Completing the square for H₉⁸⁺ as a centred cube

Nucleus 1 (charge 1) is at the origin; nuclei 2–9 (charge 1) are 1.5 from the origin along (±1,±1,±1). They are held fixed. An electron in ℝ³, at distances r₁, …, r₉ from them, has H = −½Δ − 1/r₁ − … − 1/r₉ in atomic units. We bound its ground energy E from below by an inequality that holds point by point.

Bounds are rounded outwards (lower ones down, upper ones up). Gaps, and the percentages of them closed, come from the printed numbers.

For any real vector field F, ‖∇ψ + Fψ‖² ≥ 0 shows that E is at least the infimum of W = V + ½div F − ½|F|², V being H's potential. With unit vectors uᵢ pointing away from the nuclei, div uᵢ = 2/rᵢ. So F = u₁ + u₂ + u₃ + u₄ + u₅ + u₆ + u₇ + u₈ + u₉ cancels V exactly, but reaches |F| = 9 far away and proves only E ≥ −40.5.

The point group Oh makes the sites within {2–9} equivalent. The distances are
site | to 1 | to 2–9
1 | – | 1.5 (×8)
2 | 1.5 | 1.73 (×3), 2.45 (×3), 3

Keep those cusps but let F = Σ fᵢuᵢ weaken with tᵢ = rᵢ/(rᵢ + 1.5). Then V + ½div F = Σ [(fᵢ − Zᵢ)/rᵢ + ½uᵢ·∇fᵢ], Zᵢ being the charges. Tuning the coefficients, and then searching among round ones nearby, gives
f₁ = 1 − 0.6t₁ + 0.5t₁² + 0.1t₁(t₂+t₃+t₄+t₅+t₆+t₇+t₈+t₉),
f₂ = 1 − 2.1t₂ − 1.8t₂² − 0.4t₂t₁ + 0.6t₂(t₃+t₄+t₆) + 0.2t₂(t₅+t₇+t₈) + 1.1t₂t₉,
and the others by symmetry. Far away every t is 1, so Σ fᵢ = 1.7 + 8×0.2 = 3.3 and W = −5.445. At some nearer points, in floating point, with W from the two rounded columns before it:
point | all tᵢ | all fᵢ | V + ½div F | ½F² | W
midway 1–2 | 0.33 0.33 0.49 0.49 0.56 0.49 0.56 0.56 0.60 | 0.99 0.68 0.36 0.36 0.19 0.36 0.19 0.19 0.01 | −5.165 | 0.383 | −5.548
midway 2–3 | 0.45 0.37 0.37 0.56 0.56 0.56 0.56 0.63 0.63 | 1.02 0.64 0.64 0.20 0.20 0.20 0.20 −0.05 −0.05 | −4.526 | 1.009 | −5.535
midway 2–5 | 0.37 0.45 0.45 0.45 0.45 0.59 0.59 0.59 0.59 | 1.00 0.46 0.46 0.46 0.46 0.10 0.10 0.10 0.10 | −4.947 | 0.878 | −5.825
1.5 beyond 2, seen from the centroid | 0.67 0.50 0.66 0.66 0.72 0.66 0.72 0.72 0.75 | 1.18 0.59 0.22 0.22 0.06 0.22 0.06 0.06 −0.11 | −2.150 | 2.879 | −5.029
At a nucleus W stays finite, but can depend on the direction of approach: −5.70 at 1 and −5.14 ± 0.57 at 2. The lowest value that a search finds is −5.832, at the distances 0.56, 1.9, 1.9, 1.9, 1.9, 1.3, 1.3, 1.3, 1.3 from the nuclei. Points prove nothing between them, so interval arithmetic covers space, up to symmetry, with about 8000 boxes, and proves W ≥ −5.84 in all of them and beyond. Hence E ≥ −5.84.

W is concave in the coefficients, so tuning them is a convex problem. The proved floors below come from unrounded coefficients, tuned with a penalty on their size and a margin far away to spare boxes; the last column is the optimum without those, on sample points and uncertified. If ten million boxes give no proof, the penalty is raised, and the table counts only the last try. Gaps are measured from the top of −5.63093 ≤ E ≤ −5.62993, which 20 Sturmian shells give in 1.6 s.
terms in fᵢ | coefficients | E ≥ | gap/(−E) | boxes | time | optimum
tᵢ | 2 | −7.25 | 29% | 1000 | 0.8 s | −7.19
up to tᵢ² | 4 | −6.52 | 16% | 200000 | 1.1 s | −6.47
up to tᵢ⁴ | 8 | −5.98 | 6.2% | 10000 | 0.7 s | −5.93
up to tᵢ², tᵢtⱼ | 9 | −5.683 | 0.94% | 7000000 | 97 s | −5.664
up to tᵢ³, tᵢtⱼ | 11 | −5.676 | 0.82% | 4000000 | 45 s | −5.646
up to tᵢ⁴, tᵢtⱼ, tᵢ²tⱼ, tᵢtⱼ² | 23 | −5.645 | 0.27% | 3000000 | 35 s | −5.633

From the optimum −6.47, two more powers of tᵢ close 64% of the gap, and the products tᵢtⱼ instead close 96%. Leaving out one product and its symmetric partners lowers the optimum −5.664 to −5.697 for t₁t₂ (1.5 apart), but widens the fourth row's optimal gap by under a fifth for t₂t₃ (1.73 apart), t₂t₅ (2.45 apart) or t₂t₉ (3 apart).